One qubit and two modes with transverse and quadrature coupling

With Pauli matrices X, Y, Z and untruncated oscillators a and b, in units of a's quantum,
H = 0.25Z + a†a + 1.5b†b + 0.6X(a + a†) + [0.6iYb† + h.c.].
Bound the ground energy E from below, by sums of squares and by constraints on the ground state's moments.

Bounds are rounded outwards (lower ones down, upper ones up). Gaps and percentages come from the printed numbers, unless stated otherwise.

H is real and commutes with Z(−1)^(a†a + b†b). A Ritz state with up to 8 quanta gives E ≤ −0.65076572, which is S ≈ 0.401 below the uncoupled level at −0.250. Dropping the squares A†A with A = 0.6X + a and 1.5A†A with A = 0.4iY + b leaves −0.6 + 0.25Z, so E ≥ −0.8500, a gap of 0.50 S.

Any other squares A†A may be dropped too, if what remains acts on the qubit alone. Letting A combine a, a†, b, b† and qubit operators of the same symmetry gives −0.7032, closing 74% of that gap. Further terms in A, the best pair first:
Za and Za†: −0.6621, 94% closed (in their place, the pair with Zb would reach about −0.6694).
Zb and Zb†: −0.6536, 99% closed.

Rounded, such a certificate is H = R + Σ Qᵢⱼvᵢ†vⱼ, with Q positive semidefinite and given by its lower triangle:
v = (X, iY, a, a†, b, b†, Za, Za†, Zb, Zb†),
Q = [0.294; −0.154, 0.294; 0.247, −0.043, 0.481; 0.053, −0.043, 0, 0.019; −0.041, 0.244, −0.008, −0.026, 0.734; 0.041, −0.056, 0.026, 0.008, 0, 0.016; −0.043, 0.247, 0.016, 0, 0.008, −0.062, 0.481; −0.043, 0.053, 0, −0.016, 0.062, −0.008, 0, 0.019; 0.244, −0.041, 0.008, 0.062, 0.013, 0, −0.008, −0.026, 0.734; −0.056, 0.041, −0.062, −0.008, 0, −0.013, 0.026, 0.008, 0, 0.016].
Expanding reproduces H's terms with oscillators, for example:
Xa: 0.247 + 0.053 + 0.247 + 0.053 = 0.6
iYb: −0.244 − 0.056 − 0.244 − 0.056 = −0.6
a†a: 0.481 + 0.019 + 0.481 + 0.019 = 1
b†b: 0.734 + 0.016 + 0.734 + 0.016 = 1.5
iYa: 0.043 − 0.043 + 0.043 − 0.043 = 0
Xb: −0.041 + 0.041 − 0.041 + 0.041 = 0
ab: 0.026 − 0.026 + 0.026 − 0.026 = 0
b†a: −0.008 + 0.008 − 0.008 + 0.008 = 0
Za†a: 2·0.016 − 2·0.016 = 0
Zab: −0.062 + 0.062 + 0.062 − 0.062 = 0
What remains is R = −0.658, so E ≥ −0.658. This short version closes 96% of the first gap.

Allowing every A that is linear in the oscillators is the same as minimizing ⟨H⟩ over moments of degree 2 with all ⟨A†A⟩ ≥ 0, and gives −0.6536. An eigenstate also has ⟨[H, O]⟩ = 0, which that optimum violates. Of the most violated cases, these four gain most, with shares from unrounded bounds:
[H, Xa] = −0.6 − Xa + 0.5iYa − 1.2(Zab − Zb†a) has the mean 0.013. Imposed alone, it closes 3.2% of what is left.
[H, iYa] = −0.6Z + 0.5Xa − iYa − 1.2(Za² + Za†a) has the mean 0.016. Imposed alone, it closes 1.8% of what is left.
[H, iYb] = 0.6 + 0.5Xb − 1.5iYb − 1.2(Zab + Za†b) has the mean −0.0097. Imposed alone, it closes 1.2% of what is left.
[H, Xb] = 0.6Z − 1.5Xb + 0.5iYb − 1.2(Zb² − Zb†b) has the mean −0.0018. Imposed alone, it closes under 1% of what is left.
A ground state has ⟨O†[H, O]⟩ ≥ 0 as well, since O cannot lower its energy. The cases that limit the fourth moments are
O = a²: ⟨1.2Xa†²a + 2a†²a²⟩ ≤ 0.
O = ab: ⟨0.6iYa†b†a + 0.6Xa†b†b + 2.5a†b†ab⟩ ≤ 0.
O = b²: ⟨1.2iYb†²b + 3b†²b²⟩ ≤ 0.

In the table O runs over the products whose commutator fits the degree, and ⟨Oᵢ†[H, Oⱼ]⟩ is a positive matrix.
constraints | moments | lower bound | gap/S | time
degree 2: squares | 17 | −0.6536 | 0.0071 | 8 ms
and [H, O] | 17 | −0.6528 | 0.0051 | 8 ms
and O†[H, O] | 17 | −0.6528 | 0.0051 | 10 ms
degree 4: squares alone | 75 | −0.6536 | 0.0071 | 20 ms
and O†[H, O] for O = a², ab, b² | 75 | −0.650798 | 8.0e-5 | 20 ms
and [H, O] | 75 | −0.650787 | 5.3e-5 | 30 ms
and O†[H, O] | 75 | −0.65076577 | 1.2e-7 | 50 ms
Squares of degree 4 alone gain nothing, as their quartic terms cannot cancel. The solver's residuals are bounded with the ground state's ‖aᵏψ‖ ≤ 0.6ᵏ and ‖bᵏψ‖ ≤ 0.4ᵏ, which follow from taking those powers for O. Maximizing ⟨H⟩ under the last row's constraints gives E ≤ −0.65054 with no trial state.

With ⟨H⟩ held below the Ritz bound, the sixth row encloses these moments of the equal mixture of ground states:
moment | first row's optimum (uncertified) | proved
⟨Z⟩ | −0.628 | [−0.6305, −0.6302]
⟨Xa⟩ | −0.406 | [−0.3951, −0.3949]
⟨iYb⟩ | 0.250 | [0.2477, 0.2478]
⟨a²⟩ | 0.243 | [0.2369, 0.2371]
⟨a†a⟩ | 0.186 | [0.1763, 0.1764]
⟨b†b⟩ | 0.069 | [0.0678, 0.0680]